Ground-state bootstrap of three planar rotors with chiral coupling

The angles φⱼ have period 2π, and nⱼ = −i ∂/∂φⱼ has no cut-off. H = n₁² + n₂² + n₃² + V, with
  V = 0.5 sin(φ₁ − φ₂) + 0.5 sin(φ₂ − φ₃) + cos 3φ₁ + cos 3φ₂ + cos 3φ₃.
Bound the ground energy E₀ on both sides.

Bounds are rounded outwards (lower ones down, upper ones up). Gaps and growth factors come from the printed numbers.

The ground state is invariant under (φ₁, φ₂, φ₃) → (−φ₃, −φ₂, −φ₁). For an angle θ, write i[H, θ] = 2κm with [θ, m] = i, and V′ = i[m, V]. The stationarity of m sin tθ is the recursion 2κt⟨m cos tθ m⟩ = ⟨V′ sin tθ⟩ − ½κt³⟨cos tθ⟩. For instance, at t = 1:
  θ = 3φ₁: κ = 9, m = (1/3)n₁, V′ = (cos(φ₁ − φ₂) − 6 sin 3φ₁)/6
    ⟨m cos θ m⟩ = (−6 − 54⟨cos 3φ₁⟩ + ⟨sin(2φ₁ + φ₂)⟩ + ⟨sin(4φ₁ − φ₂)⟩ + 6⟨cos 6φ₁⟩)/216
  θ = φ₁ − φ₂: κ = 2, m = 0.5n₁ − 0.5n₂, V′ = 0.5 cos(φ₁ − φ₂) − 0.25 cos(φ₂ − φ₃) − 1.5 sin 3φ₁ + 1.5 sin 3φ₂
    ⟨m cos θ m⟩ = (−⟨sin(φ₁ − φ₃)⟩ − 8⟨cos(φ₁ − φ₂)⟩ − 6⟨cos(2φ₁ + φ₂)⟩ − 6⟨cos(φ₁ + 2φ₂)⟩ + 2⟨sin(2φ₁ − 2φ₂)⟩ − ⟨sin(φ₁ − 2φ₂ + φ₃)⟩ + 6⟨cos(4φ₁ − φ₂)⟩ + 6⟨cos(φ₁ − 4φ₂)⟩)/32
  θ = 3φ₂: κ = 9, m = (1/3)n₂, V′ = (−cos(φ₁ − φ₂) + cos(φ₂ − φ₃) − 6 sin 3φ₂)/6
    ⟨m cos θ m⟩ = (−6 − ⟨sin(φ₁ + 2φ₂)⟩ − 54⟨cos 3φ₂⟩ + ⟨sin(2φ₂ + φ₃)⟩ + ⟨sin(φ₁ − 4φ₂)⟩ + ⟨sin(4φ₂ − φ₃)⟩ + 6⟨cos 6φ₂⟩)/216

For a real periodic F, H is the local energy ε = (H exp F)/exp F plus a positive form in the operators ∂ⱼ − ∂ⱼF. Take
  F = −0.13 sin(φ₁ − φ₂) − 0.13 sin(φ₂ − φ₃) − 0.11 cos 3φ₁ − 0.11 cos 3φ₂ − 0.11 cos 3φ₃
  ∂₁F = −0.13 cos(φ₁ − φ₂) + 0.33 sin 3φ₁
  ∂₂F = 0.13 cos(φ₁ − φ₂) − 0.13 cos(φ₂ − φ₃) + 0.33 sin 3φ₂
  ∂₃F = 0.13 cos(φ₂ − φ₃) + 0.33 sin 3φ₃
  ε = −0.19715 + 0.0169 cos(φ₁ − φ₃) + 0.24 sin(φ₁ − φ₂) + 0.24 sin(φ₂ − φ₃) + 0.01 cos 3φ₁ + 0.0429 sin(2φ₁ + φ₂) − 0.0429 sin(φ₁ + 2φ₂) + 0.01 cos 3φ₂ + 0.0429 sin(2φ₂ + φ₃) − 0.0429 sin(φ₂ + 2φ₃) + 0.01 cos 3φ₃ − 0.0169 cos(2φ₁ − 2φ₂) + 0.0169 cos(φ₁ − 2φ₂ + φ₃) − 0.0169 cos(2φ₂ − 2φ₃) + 0.0429 sin(4φ₁ − φ₂) + 0.0429 sin(φ₁ − 4φ₂) + 0.0429 sin(4φ₂ − φ₃) + 0.0429 sin(φ₂ − 4φ₃) + 0.05445 cos 6φ₁ + 0.05445 cos 6φ₂ + 0.05445 cos 6φ₃
A sum of squares proves ε ≥ −0.87, so E₀ ≥ −0.87.

At level L, an operator O combines products of up to L of V's exponentials, and of up to L − 1 with one nⱼ. Every state has ⟨O†O⟩ ≥ 0, and the ground state is stationary and has ⟨O†[H, O]⟩ ≥ 0 too. The least and greatest ⟨H⟩ that they allow bound E₀, by exactly checked semidefinite duals. The gap is from the lower bound to the best trial energy, relative to the energy gained from V, −E₀ ≈ 0.292.

L | operators | lower, from ⟨O†O⟩ alone | lower | upper | gap | seconds
1 | 14 | −0.809 | −0.424 | none | 0.45 | 0.1
2 | 94 | −0.2998 | −0.2933 | 5.004 | 0.0045 | 78

Trial states give E₀ ≤ −0.165 (a product state) and E₀ ≤ −0.2920 (all |nⱼ| ≤ 9). With constraints left out at level 2:

restriction | lower | distance from the best trial energy grows by
no exponential multiplies an nⱼ | −0.305 | ×10
⟨O†[H, O]⟩ ≥ 0 only at level 1, stationarity kept | −0.2956 | ×2.8
no product of two exponentials | −0.317 | ×19

The constraints bound other means too. The last two columns are uncertified.

mean of | certified at level 2, with ⟨H⟩ ≤ the trial energy | an optimum of ⟨O†O⟩ ≥ 0 at level 1 | product state
sin(φ₁ − φ₂) | [−0.274, −0.240] | −0.55 | 0 within 10⁻⁴
cos 3φ₁ | [−0.1154, −0.1099] | −0.27 | −0.11